Pairing of 35 active electrons in levels of a periodic 4×6 tight-binding lattice: quasi-spin bounds

Above two frozen levels, the model keeps six levels at ε = 0, 1, 2, 3, 4, 5 (in model units), with room for 2, 6, 2, 6, 2, 2 time-reversed pairs. Of the 35 electrons, one in level 6 stays unpaired (seniority 1), and its fixed energy 5 is left out. With p_j pairs in level j, and S₊ = Σ S_j₊ creating a pair in any state,
H = 2 p₂ + 4 p₃ + 6 p₄ + 8 p₅ + 10 p₆ − G S₊S₋, G = 0.25.
Bound the lowest energy E in this sector.

Bounds are rounded outwards (lower ones down, upper ones up), and the terms that go into them to the safe side. Gaps come from the printed numbers, unless stated otherwise.

Blocking leaves Ω = 2, 6, 2, 6, 2, 1 places for 17 pairs. The levels are quasi-spins 1, 3, 1, 3, 1, 1/2, with S_j₊S_j₋ = p_j(Ω_j − p_j + 1). The Fermi sea p = (2, 6, 2, 6, 1, 0) gives E ≤ 64 − 0.25·(2·1 + 6·1 + 2·1 + 6·1 + 1·2) = 59.5. The total quasi-spin is ≤ 19/2, so its Casimir gives S₊S₋ ≤ 17·3 = 51 and E ≥ 64 − 0.25·51 = 51.25. The state φ that attains 51 fills each level to 17/19, and has energy (17/19)·82 − 12.75 ≤ 60.619.

Schur complement. The state φ draws 17 of 19 places without replacement, so its energy variance is (17·2/18)·[500/19 − (82/19)²] ≤ 14.5251. Orthogonal to φ the quasi-spin is ≤ 17/2, so S₊S₋ ≤ 16·2 and H ≥ 64 − 0.25·32 = 56. With φ's energy rounded down, the lower root of (60.6184 − E)(56 − E) = 14.5251 gives E ≥ 53.853.

Two-level pieces. Write H as a sum of five pieces, each with one step of the spectrum and a share of G, so that E is at least the sum of their minima. With q pairs above level k, a piece is tridiagonal in q, for two quasi-spins that Perron–Frobenius makes maximal.
k | piece | quasi-spins | q | lowest ≥
1 | 2 q − 0.0025 S₊S₋ | 1, 17/2 | 15 to 17 | 29.8823
2 | 2 q − 0.0275 S₊S₋ | 4, 11/2 | 9 to 11 | 16.9787
3 | 2 q − 0.0525 S₊S₋ | 5, 9/2 | 7 to 9 | 12.1474
4 | 2 q − 0.1 S₊S₋ | 8, 3/2 | 1 to 3 | −0.6595
5 | 2 q − 0.0675 S₊S₋ | 9, 1/2 | 0 to 1 | −2.4327
Piece 1 has diagonal (29.8825, 31.915, 33.9575) and off-diagonal −0.0025·(8, √34). Shifted by −29.8823, its pivots are 0.000200, 0.0327, 4.1 > 0.
Piece 2 has diagonal (17.0375, 19.065, 21.2025) and off-diagonal −0.0275·(√160, √154). Shifted by −16.9787, its pivots are 0.0588, 0.0285, 0.13 > 0.
Piece 5 has diagonal (−2.295, −1.3075) and off-diagonal −0.0675·(√34). Shifted by 2.4327, its pivots are 0.138, 0.00020 > 0.
Summing all five, E ≥ 55.916.

Cauchy–Schwarz. Here the hole ordering S₊S₋ = S₋S₊ + 15 does better. With weights w = 0.047, 0.172, 0.074, 0.317, 0.184, 0.206 of sum 1, S₋S₊ ≤ Σ S_j₋S_j₊/w_j, so H ≥ Σ f_j(p_j) − 3.75 with convex f_j:
f₁ = −(0.25/0.047)(p + 1)(2 − p), increments 0, 10.638
f₂ = 2 p − (0.25/0.172)(p + 1)(6 − p), increments −3.814, −0.907, 2.000, 4.907, 7.814, 10.721
f₃ = 4 p − (0.25/0.074)(p + 1)(2 − p), increments 4.000, 10.757
f₄ = 6 p − (0.25/0.317)(p + 1)(6 − p), increments 2.845, 4.423, 6.000, 7.577, 9.155, 10.732
f₅ = 8 p − (0.25/0.184)(p + 1)(2 − p), increments 8.000, 10.717
f₆ = 10 p − (0.25/0.206)(p + 1)(1 − p), increments 11.214
The 17 smallest increments end at 10.732 (next: 10.757) and give p = (2, 6, 1, 6, 2, 0), so E ≥ 0 + 12 − 2.7568 + 36 + 16 − 1.2136 − 3.75 ≥ 56.279.

Barta. No off-diagonal element of H is positive, so E is at least the least local energy Hψ/ψ of any ψ > 0. With the amplitude Π x_j^p_j on each placement of the 17 pairs, Hψ/ψ = Σ 2ε_j p_j − G[17 + (Σ p_j/x_j)(Σ (Ω_j − p_j) x_j)]. For x = 1, 0.815, 0.63, 0.445, 0.224, 0.121, the five lowest of the 20 fillings p and the highest are
(2, 6, 2, 6, 1, 0): 64 − 0.25·(17 + 30.484·0.345) ≥ 57.120
(2, 6, 2, 5, 2, 0): 66 − 0.25·(17 + 32.7011·0.566) ≥ 57.122
(2, 6, 2, 4, 2, 1): 70 − 0.25·(17 + 38.7184·0.89) ≥ 57.135
(2, 6, 0, 6, 2, 1): 74 − 0.25·(17 + 40.0382·1.26) ≥ 57.137
(2, 4, 2, 6, 2, 1): 78 − 0.25·(17 + 40.7588·1.63) ≥ 57.140
(1, 6, 2, 6, 2, 0): 72 − 0.25·(17 + 33.9483·1.121) ≥ 58.235
So E ≥ 57.120.

The projected BCS state (S₁₊ + 0.8 S₂₊ + 0.6 S₃₊ + 0.41 S₄₊ + 0.22 S₅₊ + 0.1 S₆₊)¹⁷|blocked⟩/17! has a squared norm of about 6.24×10⁻⁸, the t¹⁷ coefficient of (1 + t)² (1 + 0.64 t)⁶ (1 + 0.36 t)² (1 + 0.1681 t)⁶ (1 + 0.0484 t)² (1 + 0.01 t). It has ⟨p⟩ ≈ 1.97, 5.86, 1.92, 5.49, 1.46, 0.291 and, from unrounded values, Σ 2ε_j⟨p_j⟩ ≤ 66.96453 and ⟨S₊S₋⟩ ≥ 38.43105, so E ≤ 66.96453 − 0.25·38.43105 ≤ 57.3568. Barta's least and greatest local energies Hψ/ψ for a converged ψ > 0 (20 components, 20 ms) give 57.3472 ≤ E ≤ 57.3473, with ⟨p⟩ ≈ 1.97, 5.87, 1.92, 5.50, 1.45, 0.295. That upper bound is a gain of 2.1527 on the sea, of which this projected state misses 0.44%.

The column G = 0.25 gives the gap from each lower bound above to 57.3473, as a share of that gain. The other two use their own gains, and retuned, unrounded bounds.
method | G = 0.0625 | G = 0.25 | G = 1 | time
Casimir | 2914% | 283% | 35% | <1 ms
Schur | 3372% | 162% | 2.2% | <1 ms
two-level pieces | 311% | 66% | 2.7% | 0.2 s
Cauchy–Schwarz | 353% | 50% | 8.4% | 90 ms
Barta | 86% | 11% | 0.19% | 40 ms